Ternary alloy on the pyrochlore lattice: how to share the energy among clusters

The infinite pyrochlore lattice has sites (0,0,0), (1,1,0), (1,0,1), (0,1,1), repeated with periods (2,2,0), (2,0,2) and (0,2,2), with metric R² = x² + y² + z². Each site holds an atom X, Y or Z. An X or Y has the energy −μ, and a pair of them has V, labelled by its symmetry class and species. Z has no energy.

class | R² | example | pairs per site
1 | 2 | (0,0,0) to (1,1,0) | 3
2 | 6 | (0,0,0) to (2,−1,1) | 6

Bound the ground-state energy per site, E₀, for (V₁_XX, V₁_YY, V₁_XY, V₂_XX, V₂_YY, V₂_XY, μ_X, μ_Y) = (6, 1, 3, 2, 1, −1, 3, 7), (3, 1, −2, 1, 1, 1, 10, 3) and (6, −5, 6, 3, 5, −1, 6, 9).

With θ and P the fractions of sites and of ordered pairs that hold those species, the energy per site is E = 3V₁_XX P₁_XX + 3V₁_YY P₁_YY + 6V₁_XY P₁_XY + 6V₂_XX P₂_XX + 6V₂_YY P₂_YY + 12V₂_XY P₂_XY − μ_X θ_X − μ_Y θ_Y. If a cluster's energy ε averages to E over its symmetry images, then E₀ ≥ min ε. Equal shares divide each coefficient by the number of such terms in the cluster. Optimized shares, from a linear program, move weight between terms that are congruent under the lattice's symmetries. Consistent marginals also allow differences of congruent products that are not in H, which average to zero too. Every bound is checked exactly on all states. The clusters need not be nested, and a site's letter also stands for its value.

sites | cluster | terms in θ_X, θ_Y, P₁_XX, P₁_YY, P₁_XY, P₂_XX, P₂_YY, P₂_XY | states up to symmetry
4 | a (−1,−1,0), b (2,2,0), c (1,0,1), d (0,1,1) | 4, 4, 1, 1, 2, 4, 4, 8 | 36
6 | a (1,1,0), b (2,2,0), c (1,0,1), d (3,2,1), e (2,0,2), f (3,1,2) | 6, 6, 6, 6, 12, 6, 6, 12 | 92
7 | a (2,1,−1), b (1,2,−1), c (0,0,0), d (1,1,0), e (2,2,0), f (1,0,1), g (0,1,1) | 7, 7, 12, 12, 24, 6, 6, 12 | 276
8 | a (−1,−1,0), b (0,0,0), c (1,1,0), d (2,2,0), e (2,−1,1), f (1,0,1), g (0,1,1), k (−1,2,1) | 8, 8, 10, 10, 20, 8, 8, 16 | 1035

The 4-site cluster can be checked by hand. The table below lists its states up to symmetry, with their sums of the terms in θ_X, θ_Y, P₁_XX, P₁_YY, P₁_XY, P₂_XX, P₂_YY, P₂_XY, and their energies.
For (6, 1, 3, 2, 1, −1, 3, 7), equal shares for (θ_X, θ_Y, P₁_XX, P₁_YY, P₁_XY, P₂_XX, P₂_YY, P₂_XY) are (−3/4, −7/4, 18, 3, 9, 3, 3/2, −3/2), which gives ε₁ ≥ −8. Adding −(21/8)(cʸ + dʸ) + (21/8)(aʸ + bʸ) + (15/8)(aˣcʸ + aˣdʸ + bˣcʸ + bˣdʸ) − (15/8)(aʸcˣ + aʸdˣ + bʸcˣ + bʸdˣ) (aˣ is 1 if a holds X, and otherwise 0), which averages to 0, gives ε₁′ ≥ −23/4.
For (3, 1, −2, 1, 1, 1, 10, 3), equal shares are (−5/2, −3/4, 9, 3, −6, 3/2, 3/2, 3/2), which gives ε₂ ≥ −37/4. Adding (1/2)(cˣ + dˣ) − (1/2)(aˣ + bˣ) + (9/4)(cʸ + dʸ) − (9/4)(aʸ + bʸ), which averages to 0, gives ε₂′ ≥ −13/2.
For (6, −5, 6, 3, 5, −1, 6, 9), equal shares are (−3/2, −9/4, 18, −15, 18, 9/2, 15/2, −3/2), which gives ε₃ ≥ −57/2. Adding (3/2)(cʸ + dʸ) − (3/2)(aʸ + bʸ) + (9/4)(aˣcʸ + aˣdʸ + bˣcʸ + bˣdʸ) − (9/4)(aʸcˣ + aʸdˣ + bʸcˣ + bʸdˣ), which averages to 0, gives ε₃′ ≥ −33/2.

abcd | sums of its terms | 4ε₁ | 8ε₁′ | 4ε₂ | 2ε₂′ | 4ε₃ | 4ε₃′
ZZZZ | 0, 0, 0, 0, 0, 0, 0, 0 | 0 | 0 | 0 | 0 | 0 | 0
ZZZX | 1, 0, 0, 0, 0, 0, 0, 0 | −3 | −6 | −10 | −4 | −6 | −6
ZZZY | 0, 1, 0, 0, 0, 0, 0, 0 | −7 | −35 | −3 | 3 | −9 | −3
ZZXX | 2, 0, 1, 0, 0, 0, 0, 0 | 66 | 132 | 16 | 10 | 60 | 60
ZZXY | 1, 1, 0, 0, 1, 0, 0, 0 | 26 | 31 | −37 | −13 | 57 | 63
ZZYY | 0, 2, 0, 1, 0, 0, 0, 0 | −2 | −46 | 6 | 12 | −78 | −66
ZXZZ | 1, 0, 0, 0, 0, 0, 0, 0 | −3 | −6 | −10 | −6 | −6 | −6
ZXZX | 2, 0, 0, 0, 0, 1, 0, 0 | 6 | 12 | −14 | −7 | 6 | 6
ZXZY | 1, 1, 0, 0, 0, 0, 0, 1 | −16 | −38 | −7 | 0 | −21 | −6
ZXXX | 3, 0, 1, 0, 0, 2, 0, 0 | 87 | 174 | 18 | 10 | 90 | 90
ZXXY | 2, 1, 0, 0, 1, 1, 0, 1 | 29 | 52 | −35 | −13 | 63 | 78
ZXYY | 1, 2, 0, 1, 0, 0, 0, 2 | −17 | −46 | 8 | 12 | −96 | −66
ZYZZ | 0, 1, 0, 0, 0, 0, 0, 0 | −7 | 7 | −3 | −6 | −9 | −15
ZYZX | 1, 1, 0, 0, 0, 0, 0, 1 | −16 | −26 | −7 | −7 | −21 | −36
ZYZY | 0, 2, 0, 0, 0, 0, 1, 0 | −8 | −16 | 0 | 0 | 12 | 12
ZYXX | 2, 1, 1, 0, 0, 0, 0, 2 | 47 | 85 | 25 | 10 | 39 | 15
ZYXY | 1, 2, 0, 0, 1, 0, 1, 1 | 19 | 23 | −28 | −13 | 72 | 63
ZYYY | 0, 3, 0, 1, 0, 0, 2, 0 | 3 | −15 | 15 | 12 | −27 | −21
XXZZ | 2, 0, 0, 0, 0, 0, 0, 0 | −6 | −12 | −20 | −12 | −12 | −12
XXZX | 3, 0, 0, 0, 0, 2, 0, 0 | 15 | 30 | −18 | −10 | 18 | 18
XXZY | 2, 1, 0, 0, 0, 0, 0, 2 | −25 | −41 | −11 | −3 | −33 | −9
XXXX | 4, 0, 1, 0, 0, 4, 0, 0 | 108 | 216 | 20 | 10 | 120 | 120
XXXY | 3, 1, 0, 0, 1, 2, 0, 2 | 32 | 73 | −33 | −13 | 69 | 93
XXYY | 2, 2, 0, 1, 0, 0, 0, 4 | −32 | −46 | 10 | 12 | −114 | −66
XYZZ | 1, 1, 0, 0, 0, 0, 0, 0 | −10 | 1 | −13 | −12 | −15 | −21
XYZX | 2, 1, 0, 0, 0, 1, 0, 1 | −7 | −8 | −11 | −10 | −9 | −24
XYZY | 1, 2, 0, 0, 0, 0, 1, 1 | −17 | −19 | −4 | −3 | 0 | 9
XYXX | 3, 1, 1, 0, 0, 2, 0, 2 | 68 | 127 | 27 | 10 | 69 | 45
XYXY | 2, 2, 0, 0, 1, 1, 1, 2 | 22 | 44 | −26 | −13 | 78 | 78
XYYY | 1, 3, 0, 1, 0, 0, 2, 2 | −12 | −15 | 17 | 12 | −45 | −21
YYZZ | 0, 2, 0, 0, 0, 0, 0, 0 | −14 | 14 | −6 | −12 | −18 | −30
YYZX | 1, 2, 0, 0, 0, 0, 0, 2 | −29 | −46 | −4 | −10 | −36 | −66
YYZY | 0, 3, 0, 0, 0, 0, 2, 0 | −9 | 3 | 3 | −3 | 33 | 27
YYXX | 2, 2, 1, 0, 0, 0, 0, 4 | 28 | 38 | 34 | 10 | 18 | −30
YYXY | 1, 3, 0, 0, 1, 0, 2, 2 | 12 | 15 | −19 | −13 | 87 | 63
YYYY | 0, 4, 0, 1, 0, 0, 4, 0 | 8 | 16 | 24 | 12 | 24 | 24

For (6, 1, 3, 2, 1, −1, 3, 7), take species X at (0,0,0), (3,3,0), (3,0,3), (0,3,3); species Y at (1,−1,−2), (0,2,−2), (1,−2,−1), (0,−1,−1), (1,2,−1), (0,1,1), (3,2,1), (1,4,1), (0,5,1), (0,−2,2), (1,−1,2), (3,1,2), (0,2,2), (1,1,4), (0,4,4), (0,1,5); otherwise species Z, with periods (4,0,0), (2,6,0), (2,0,6) (36-site cell). Its moments (θ_X, θ_Y, P₁_XX, P₁_YY, P₁_XY, P₂_XX, P₂_YY, P₂_XY) are (1/9, 4/9, 0, 5/27, 1/27, 0, 1/9, 1/9), so E₀ ≤ −26/9. The table gives a lowest state of each cluster under equal shares, and its lower bounds. Gaps, in brackets, are relative to the ordering energy (a uniformly random configuration’s energy minus this one’s), 5/3 + 26/9 = 41/9. An entry “same” repeats the bound to its left.

sites | lowest state | equal | optimized | marginals
4 | XXYY | −8 (112%) | −23/4 (63%) | same
6 | ZXYZYY | −4 (24%) | same | same
7 | ZXYZXYY | −157/28 (60%) | −33/10 (9.0%) | same
8 | XZZXYYYY | −127/20 (76%) | −7/2 (13%) | −112/33 (11%)

So −33/10 ≤ E₀ ≤ −26/9. On 4 sites equal shares pick XXYY, which, averaged over the cluster's symmetries, gives ⟨aʸcˣ⟩ = 0 but ⟨aˣcʸ⟩ = 1, although these are congruent. On 8 sites optimized shares still allow ZZZZYXYY (1/18), ZZXZYZYY (1/3), ZXZXYZYY (1/9), ZYZXZYYZ (1/9), ZYYZXZYX (2/9) and YZZYYXYY (1/6), which give ⟨aˣbʸcʸ⟩ = 0 but ⟨aʸbʸcˣ⟩ = 1/18.

For (3, 1, −2, 1, 1, 1, 10, 3), take species Y where 3y + z ≡ 0, 2 mod 6; species X for 3, 5; otherwise species Z (12-site cell). Its moments are (1/3, 1/3, 1/18, 1/18, 1/6, 1/18, 1/18, 1/9), so E₀ ≤ −11/3. Gaps, in brackets, are relative to the ordering energy, −5/3 + 11/3 = 2.

sites | lowest state | equal | optimized | marginals
4 | ZZXY | −37/4 (279%) | −13/2 (142%) | same
6 | XYYXXY | −13/2 (142%) | same | same
7 | ZZXXZYY | −33/7 (52%) | −19/5 (6.7%) | same
8 | ZXXZXYYX | −103/20 (74%) | −61/16 (7.3%) | −19/5 (6.7%)

So −19/5 ≤ E₀ ≤ −11/3. On 4 sites equal shares pick ZZXY, which gives ⟨aʸ⟩ = 0 but ⟨cʸ⟩ = 1/2.

For (6, −5, 6, 3, 5, −1, 6, 9), take species X where 5x + z ≡ 1 mod 12; species Y for 3, 4, 7, 10, 11; otherwise species Z (24-site cell). Its moments are (1/12, 5/12, 0, 1/4, 0, 0, 1/9, 1/18), so E₀ ≤ −16/3. Gaps, in brackets, are relative to the ordering energy, 10/3 + 16/3 = 26/3. Consistent marginals gain nothing over optimized shares on these clusters.

sites | lowest state | equal | optimized
4 | XXYY | −57/2 (267%) | −33/2 (129%)
6 | ZZXYZY | −15/2 (25%) | same
7 | ZZYYXYY | −14 (100%) | −7 (19%)
8 | XYYXXYYX | −153/10 (115%) | −7 (19%)

So −7 ≤ E₀ ≤ −16/3.

The linear programs for the two largest clusters took 0.1 s on 7 sites and 0.3 s on 8 sites.